Closed-form bounds for a C₂₂H₁₄ hydrocarbon with four hexagons and one octagon in the Hubbard model

The molecule is C₂₂H₁₄, with the SMILES C1=CC2=CC=CC3=C2C(=C1)C=CC1=CC=CC2=C1C3=CC=C2. Its 22 carbons, numbered in that order, have one π orbital each, and the 26 bonds are 1–2–…–10, 11–12–…–22, 1–10, 3–8, 7–19, 9–11, 13–18 and 17–22. The Hamiltonian is H = −t Σ hᵢⱼ + U Σ nᵢ↑nᵢ↓, where hᵢⱼ = Σσ (c†ᵢσ cⱼσ + h.c.) hops along a bond. Here t = 1 and U = 3, so energies are in units of t.

We bracket E₀, the lowest energy of this finite lattice model with 22 π electrons, from the bond graph and its spectrum. Working figures are rounded, while bounds come from interval arithmetic.

Bounds are rounded outwards (lower ones down, upper ones up), and working figures to the nearest. Gaps and percentages come from the printed bounds.

The graph is bipartite, with the 11 atoms 1, 3, 5, 7, 9, 12, 14, 16, 18, 20 and 22 on one sublattice and 11 on the other, so by Lieb's theorem the ground state has spin 0. Its adjacency matrix A has no zero eigenvalues, and the eigenvalues are ±x, where y = x² solves y¹¹ − 26y¹⁰ + 287y⁹ − … − 81 = 0. So x = 2.53037, 2.27902, 1.90340, 1.64084, 1.62145, 1.27201, 1.19409, 1 (twice), 0.50111 and 0.40490. Dropping the repulsion gives E₀ ≥ −2Σx ≥ −30.695.

Langer and Mattis's bound splits H − 16.5 by spin, into two copies of Tσ + 0.75Σsᵢ(nᵢσ − ½), where Tσ is one spin's hopping and sᵢ = 2nᵢ,−σ − 1 = ±1 is conserved. With s the diagonal matrix of those signs, each is at least −½tr√(A² + 0.5625 − 0.75(As + sA)). Changing sign on one sublattice reverses only the last term, so by concavity it can be dropped:
E₀ ≥ 16.5 − tr√(A² + 0.5625) ≈ 16.5 − 2(2.6392 + 2.3993 + 2.0458 + 1.8041 + 1.7865 + 1.4767 + 1.4101 + 2×1.2500 + 0.9020 + 0.8523) = −19.1320, and the certified bound is E₀ ≥ −19.132.

Counting closed walks avoids the eigenvalues. From tr A² = 52, Jensen's inequality gives E₀ ≥ 16.5 − 22√(26/11 + 0.5625) ≥ −21.134. The graph has 26 bonds, 38 two-bond paths, 57 three-bond paths, eight three-armed stars and four 6-cycles, so tr A⁴ = 2×26 + 4×38 = 204 and tr A⁶ = 2×26 + 12×38 + 6×57 + 12×8 + 12×4 = 994. The Gauss rule with these moments of y = x² has nodes at the roots of 446y² − 2815y + 2518, 1.0789 and 5.2327, with weights 15.1957 and 6.8043. It can only overestimate √(y + 0.5625), whose fourth derivative is negative, so E₀ ≥ −19.349, which recovers 89% of the 2.002 that Jensen lost.

For upper bounds, let the two spins fill the negative levels of −A with opposite staggered potentials ±Δ. At Δ = 0.8, with ω = √(x² + Δ²), each eigenvalue ±x contributes −x²/ω to the hopping energy and Δ/ω to the total staggered moment.

x | eigenvalues | ω | x²/ω | Δ/ω
2.53037 | 2 | 2.65382 | 2.41266 | 0.30145
2.27902 | 2 | 2.41535 | 2.15038 | 0.33121
1.90340 | 2 | 2.06469 | 1.75471 | 0.38747
1.64084 | 2 | 1.82547 | 1.47488 | 0.43824
1.62145 | 2 | 1.80807 | 1.45409 | 0.44246
1.27201 | 2 | 1.50267 | 1.07676 | 0.53239
1.19409 | 2 | 1.43731 | 0.99203 | 0.55660
1.00000 | 4 | 1.28062 | 0.78087 | 0.62470
0.50111 | 2 | 0.94399 | 0.26601 | 0.84747
0.40490 | 2 | 0.89663 | 0.18284 | 0.89223

The hopping energy is −26.65220, and the moment per atom is m = 0.543538. Each atom's double occupancy is (1 − mᵢ²)/4, and uneven moments only lower the total, so this spin-density wave's repulsion is at most 16.5(1 − m²) ≈ 11.62535, and E₀ ≤ −15.026. A self-consistent unrestricted determinant reaches −15.064, with |n↑ − n↓| = 0.64 (11, 12), 0.60 (2, 4, 10, 14, 16, 22), 0.59 (6, 20), 0.57 (1, 5, 15, 21), 0.50 (7, 9, 13, 19), 0.49 (8, 18) and 0.46 (3, 17) on the atoms in brackets.

The free determinant Φ can also be mixed with Σ(nᵢ↑ − ½)(nᵢ↓ − ½)Φ. Φ's bond orders pᵢⱼ = (sign A)ᵢⱼ are 0.709 (1–2), 0.626 (1–10), 0.549 (2–3), 0.551 (3–4), 0.532 (3–8), 0.713 (4–5), 0.621 (5–6), 0.661 (6–7), 0.522 (7–8), 0.389 (7–19), 0.503 (8–9), 0.644 (9–10), 0.449 (9–11) and 0.796 (11–12) up to symmetry. Before rounding, they have Σp⁴ = 3.7548 over all pairs and Σp³ = 5.7717 over bonds. By Wick's theorem the new state has norm² v = (22 + 2×3.7548)/16 = 1.8444, and lies (30.6944 + 2×5.7717)/(4v) = 5.7251 above Φ. This two-state mixture has about −14.1944 + 2.86255 − √(2.86255² + 9v), and gives E₀ ≤ −16.311.

A product of singlets puts the six-electron ground state on the hexagons {1, 2, 3, 8, 9, 10} and {13, 14, 15, 16, 17, 18} (at most −4.4333 each) and the two-electron one on 4–5, 6–7, 11–12, 19–20 and 21–22 (1.5 − √6.25 = −1.0000 each). The other nine bonds average to zero, so E₀ ≤ −13.866.

With the two-state mixture, −19.132 ≤ E₀ ≤ −16.311, a gap of 17% of that state's binding energy from separate atoms. The ground state is also a trial state at any other U′, with energy E₀ + (U′ − 3)D, where D = Σ⟨nᵢ↑nᵢ↓⟩. Langer and Mattis's bound is −28.110 at U′ = 0.5 and −11.432 at U′ = 7.5, so (−11.432 + 16.311)/4.5 ≤ D ≤ (−16.311 + 28.110)/2.5. The mean double occupancy D/22 therefore lies between 0.049 and 0.215.